Josephson array at offset charge 1/2 on the square tube: moment bootstrap

On the infinite square tube (four legs, joined by a ring of rungs at every step), each site has a phase θ and an integer charge n = −i∂/∂θ. A site has 2 leg bonds and 2 rung bonds. With ν = n − 1/2 and θ_ij = θ_i − θ_j,
H = ½ Σ ν_i² − 0.02 Σ_leg cos θ_ij − 0.06 Σ_rung cos θ_ij.
Bound the ground-state energy per site, e.

Bounds and proved ranges are rounded outwards (lower ends down, upper ends up). Gaps come from the rounded bounds.

A first lower bound is an uncertainty relation. Let C + iS = 0.02 Σ_leg exp i(θ − θ_j) + 0.06 Σ_rung exp i(θ − θ_j) around a site, so that C² + S² ≤ 0.0256. For A = ν − i(0.9)S, A†A ≥ 0 reads ν² ≥ 0.9C − 0.81S². A site's energy is at least ½ν² − ½C ≥ 0.405C² − 0.05C − 0.010368, so e ≥ −0.012. Using instead ν² ≥ 1/4 and C ≤ 0.16 gives 0.045.

Trial states give the upper bounds 0.10335 from a mean-field product with ⟨n⟩ = 0.50 and |⟨exp iθ⟩| = 0.54; 0.10052 from a product of clusters of 4 sites; 0.10101, 0.10026, 0.09995 and 0.09990 from matrix-product states of bond dimension 2, 4, 8 and 12.

The bootstrap works with the moments of a large periodic lattice's ground state, which stays a ground state when averaged over the space group, complex conjugation, the global phase and (θ, ν) → (−θ, −ν). Let 1 be a neighbour of site 0 across a leg bond and 2 be a neighbour across a rung bond, with a prime for another such neighbour, and average over the choices. Products are Weyl-ordered. Then
e = ½⟨ν²⟩ − 0.02⟨cos(θ₀ − θ₁)⟩ − 0.06⟨cos(θ₀ − θ₂)⟩.
Minimizing this under constraints that the ground state obeys gives a lower bound. For any operators O, the matrix ⟨O†O′⟩ is positive (positivity), and ⟨[H, O]⟩ = 0 (stationarity). As no O can lower the energy, the matrix G(O, O′) = ½⟨O†[H, O′] + O′†[H, O]⟩ is positive too (stability). For example,
⟨[H, ν₀ exp i(θ₀ − θ₁)]⟩ = −0.01 − 0.01⟨cos(θ₁ − θ₁′)⟩ − 0.06⟨cos(θ₁ − θ₂)⟩ − ⟨ν₀ν₁ cos(θ₀ − θ₁)⟩ + ⟨ν₀² cos(θ₀ − θ₁)⟩ + 0.01⟨cos(2θ₀ − 2θ₁)⟩ + 0.01⟨cos(2θ₀ − θ₁ − θ₁′)⟩ + 0.06⟨cos(2θ₀ − θ₁ − θ₂)⟩ = 0
⟨[H, ν₀ exp i(θ₀ − θ₂)]⟩ = −0.03 − 0.02⟨cos(θ₁ − θ₂)⟩ − 0.03⟨cos(θ₂ − θ₂′)⟩ − ⟨ν₀ν₂ cos(θ₀ − θ₂)⟩ + ⟨ν₀² cos(θ₀ − θ₂)⟩ + 0.03⟨cos(2θ₀ − 2θ₂)⟩ + 0.02⟨cos(2θ₀ − θ₁ − θ₂)⟩ + 0.03⟨cos(2θ₀ − θ₂ − θ₂′)⟩ = 0
G(ν, ν) = 0.02⟨cos(θ₀ − θ₁)⟩ + 0.06⟨cos(θ₀ − θ₂)⟩
G(exp(iθ), exp(iθ)) = 1/2
G(ν exp(iθ), ν exp(iθ)) = 1/8 + (3/2)⟨ν²⟩ + 0.02⟨cos(θ₀ − θ₁)⟩ + 0.06⟨cos(θ₀ − θ₂)⟩
G(exp(iθ), ν exp(iθ)) = 1/4 + ⟨ν²⟩

The first rung is positivity for the operators 1, ν₀, and ν_j and exp ±iθ_0j for the 4 neighbours j of site 0. Later rungs add stationarity and stability, which grow with the moments in use, and these groups of operators (not counting any that the first rung has):
phases (28 operators): exp iθ within four steps
far (31 operators): ν and exp iθ_ij on bonds with an end within one step
two-step (26 operators): exp iθ_ik for two-step paths ijk that contain site 0
doubles (44 operators): exp 2iθ_ij on bonds at site 0, and exp ±i(θ_ji + θ_jk) for paths ijk that contain site 0
kicks (26 operators): exp iθ_i times 1, ν_i, ν_j or exp iθ_ij on the same bonds
currents (16 operators): ν_i exp ±iθ_ij there
integers: ⟨O†N(N − 1)O′⟩ is positive for phase factors O, as N = n₀ or n₀ + n_j is a whole number
Each dual certificate is checked in interval arithmetic. Its residual is controlled by a priori bounds from ⟨ν²⟩ ≤ 0.42, which holds because e is at most the energy of n = 0.

Each row keeps the earlier constraints. Where there was a choice, the first column shows the gap that each candidate would leave, and the best was taken. Gaps to 0.09990 are relative to the best trial state's gain over the state n = 0, which is 1/8 − 0.09990 = 0.02510.
gap if added | added | moments | largest matrix | e ≥ | gap | seconds (other candidates excluded)
– | first rung | 16 | 14 | −0.00788 | 429% | 0.01
phases 429%, far 426%, two-step 416%, doubles 415%, kicks 408%, currents 408%, integers 99%, stationarity 429%, stability 429% | integers | 77 | 14 | 0.07507 | 99% | 0.03
phases 99%, far 92%, two-step 85%, doubles 76%, kicks 34%, currents 38%, stationarity 99%, stability 99% | kicks | 97 | 26 | 0.09135 | 34% | 0.06
phases 21%, far 34%, two-step 34%, doubles 34%, currents 30%, stationarity 33%, stability 33% | phases | 145 | 49 | 0.09469 | 21% | 0.09
far 21%, two-step 21%, doubles 21%, currents 17%, stationarity 20%, stability 21% | currents | 148 | 49 | 0.09573 | 17% | 0.1
far 17%, two-step 16%, doubles 16%, stationarity 17%, stability 17% | two-step | 305 | 56 | 0.09586 | 16% | 0.2
far 16%, doubles 16%, stationarity 16%, stability 16% | doubles | 474 | 100 | 0.09587 | 16% | 0.4
far 16%, stationarity 16%, stability 16% | stability | 768 | 100 | 0.09591 | 16% | 1
far 16%, stationarity 15% | stationarity | 768 | 100 | 0.09601 | 15% | 2
– | far | 938 | 131 | 0.09605 | 15% | 2
The last rung has 98 stationarity equations. Its gap is 406% without integers, 18% without kicks, 17% without phases, 16% without currents, 16% without stability, 16% without stationarity, 16% without two-step, 16% without doubles and still 15% without far.

Some optimal moments of the first and last rungs follow. They are uncertified, and quantities at an optimum use their unrounded values. Extremizing a moment on the last rung, with the energy held below the best trial state's, proves a range for it. A dash marks a first-rung moment that isn't in e.
moment | first rung | last rung | proved range
⟨ν²⟩ | 0.015 | 0.253 | 0.250 to 0.265
⟨cos(θ₀ − θ₁)⟩ | 0.18 | 0.31 | 0.04 to 0.41
⟨cos(θ₀ − θ₂)⟩ | 0.19 | 0.41 | 0.30 to 0.44
⟨ν₀ν₁⟩ | – | −0.02 | −0.14 to 0.11
⟨cos(2θ₀ − 2θ₁)⟩ | – | −0.01 | −0.06 to 0.07
At the last optimum, G(exp(iθ), ν exp(iθ))² ≤ G(exp(iθ), exp(iθ)) G(ν exp(iθ), ν exp(iθ)) reads 0.503² ≤ 0.500 × 0.536. In all, 0.09605 ≤ e ≤ 0.09990.

With integers, kicks, phases, currents and two-step added, at other Josephson couplings:
factor | e ≥ | trial state's e | ⟨ν²⟩
1/4 | 0.1180 | 0.1191 | 0.2499 to 0.2537
1/2 | 0.1108 | 0.1130 | 0.2499 to 0.2588
2 | 0.0633 | 0.0710 | 0.249 to 0.308
4 | −0.012 | 0.003 | 0.25 to 0.40